Lower bounds from smaller clusters, for an exciton on a neutral donor with hole mass 3 and electron mass 1

Four point charges move in continuous three-dimensional space, with H = Σ pᵢ²/2mᵢ + Σᵢ<ⱼ qᵢqⱼ/rᵢⱼ and ħ = 1. Particles 1 to 4 have charges +1, +1, −1, −1 and masses ∞, 3, 1, 1. E is the bottom of the spectrum, with identical particles symmetric in space. Labels such as 13 name groups of particles. Bound E by splitting H.

Bounds are rounded outwards (lower ones down, upper ones up), with each ν in the sums over pairs rounded down. Gaps, and percentages of them, come from the printed numbers.

If H is split into pieces, E is at least the sum of their ground energies. An attraction −g/r with kinetic energy νk²/2, where the momentum k is conjugate to the separation, has the ground energy −g²/(2ν). An isolated pair has ν = 1/mᵢ + 1/mⱼ:
attracting pairs | g | ν | energy alone
13, 14 | 1 | 1 | −0.5
23, 24 | 1 | 4/3 | −0.375

Drop the repulsions (12, 34) and divide each particle's kinetic energy equally among its attractions. Rounded down, the pairs get ν₁₃ = ν₁₄ = 0.5; ν₂₃ = ν₂₄ = 2/3, so E ≥ −½[2 × 1/0.5 + 2 × 1/(2/3)] = −3.5000. Better, particle 2 gives 0.5 to 23 and 0.5 to 24; 3 gives 0.58 to 13 and 0.42 to 23; 4 gives 0.58 to 14 and 0.42 to 24. Then ν₁₃ = ν₁₄ = 0.58; ν₂₃ = ν₂₄ = 0.5866, and E ≥ −½[2 × 1/0.58 + 2 × 1/0.5866] ≥ −3.4289.

Any combination Σcₙpₙ with cⱼ − cᵢ = 1 (and c₁ = 0) is conjugate to the separation of i and j. A semidefinite program picks
k₁₃ = 0.21p₂ + p₃ + 0.07p₄, ν₁₃ = 0.699
k₁₄ = 0.21p₂ + 0.07p₃ + p₄, ν₁₄ = 0.699
k₂₃ = −0.41p₂ + 0.59p₃ − 0.11p₄, ν₂₃ = 0.806
k₂₄ = −0.41p₂ − 0.11p₃ + 0.59p₄, ν₂₄ = 0.806
To three decimals, Σνk² is 0.333p₂² + 0.993p₃² + 0.993p₄² − 0.003p₂·p₃ − 0.003p₂·p₄ − 0.014p₃·p₄, and twice the kinetic energy is 0.333p₂² + p₃² + p₄². Unrounded, the latter minus the former is positive semidefinite. So E ≥ −½[2 × 1/0.699 + 2 × 1/0.806] ≥ −2.6714.

A triple can also keep part of a repulsion. Each takes a positive part of the kinetic form, which fixes its three ν (rounded here, with their shares of the isolated values; the rest of each is spent in triples that lack that pair). Its energy is at least inf (hφ)/φ for its Hamiltonian h and any φ > 0 (Barta). Here log φ is a polynomial of 255 terms in compactified distances, and Bernstein expansions verify the infimum. With optimized shares:
134: potential −0.49/r₁₃ − 0.49/r₁₄ + 0.53/r₃₄, with ν₁₃ = 0.3785 (38%), ν₁₄ = 0.3785 (38%), ν₃₄ = 0.5081 (25%). Its pair 13 alone would have −0.3172, and the triple is above −0.32080.
234: potential −0.4/r₂₃ − 0.4/r₂₄ + 0.47/r₃₄, with ν₂₃ = 0.4017 (30%), ν₂₄ = 0.4017 (30%), ν₃₄ = 0.0272 (1.4%). Its pair 23 alone would have −0.1992, and the triple is above −0.20074.
123 (and likewise 124): potential −0.51/r₁₃ − 0.6/r₂₃ + 0.5/r₁₂, with ν₁₃ = 0.5743 (57%), ν₂₃ = 0.7424 (56%), ν₁₂ = 0.0260 (7.8%). Its pair 23 alone would have −0.2425, and the triple is above −0.29549.
So E ≥ −0.32080 − 0.20074 − 2 × 0.29549 ≥ −1.1126.

Alternatively, keep all six forces. At each distance R of its nuclei, a hydrogen molecule's electrons lie above the clamped curve W(R), which includes 1/R and is bounded below separately. Let −ε(s) be the resulting lower bound on the nuclear motion sk²/2 + W, so that ε(0) = 1.1746. Let 3 and 4 play the molecule's electrons, with an inverse mass of at least a = 1, and keep only the relative motion of 1 and 2, whose inverse masses, rounded down, add up to ν = 0.3333. Scaling gives s = ν/a ≥ 0.33, and E ≥ −ε/a = −1.0380/1 ≥ −1.0380.

From above, 200 correlated Gaussians give E ≤ −0.9354, in ball arithmetic. Relative to that energy:
pieces | E ≥ | gap | seconds
pairs, equal shares | −3.5000 | 274% | –
pairs, tuned shares | −3.4289 | 267% | –
pairs, mixed momenta | −2.6714 | 186% | 0.02
triples | −1.1126 | 19% | 55
one hydrogen molecule | −1.0380 | 11% | –
Thus −1.0380 ≤ E ≤ −0.9354, from the row for one hydrogen molecule. Triples close 90% of the gap that pairs leave.

The rest is uncertified. The triples' own trial energies add up to −1.1054, so up to about 4.1% of their gap comes from bounding them, and the rest from the splitting. With the repulsions dropped, the best triples would give about −2.54. In the Gaussian state the repulsion is 0.471 (12) and 0.436 (34), or 52% of the pairs' gap of 1.7360. Each triple's mean in that state exceeds its bound. The last column is the loss, relative to |E|, of the best splitting without that triple and its copies.
triple | mean | excess, over all copies | loss without it
134 | −0.26222 | 0.05858 | 20%
234 | −0.13638 | 0.06436 | 16%
123 (×2) | −0.26841 | 0.05416 | 80%

The relaxations' optimal ⟨1/r⟩, beside the Gaussian state's:
pairs | coupling | pairs' optimum | triples' optimum | Gaussians
12 | +1 | dropped | 0.44 | 0.471
13, 14 | −1 | 1.43 | 0.80 | 0.775
23, 24 | −1 | 1.24 | 0.66 | 0.614
34 | +1 | dropped | 0.29 | 0.436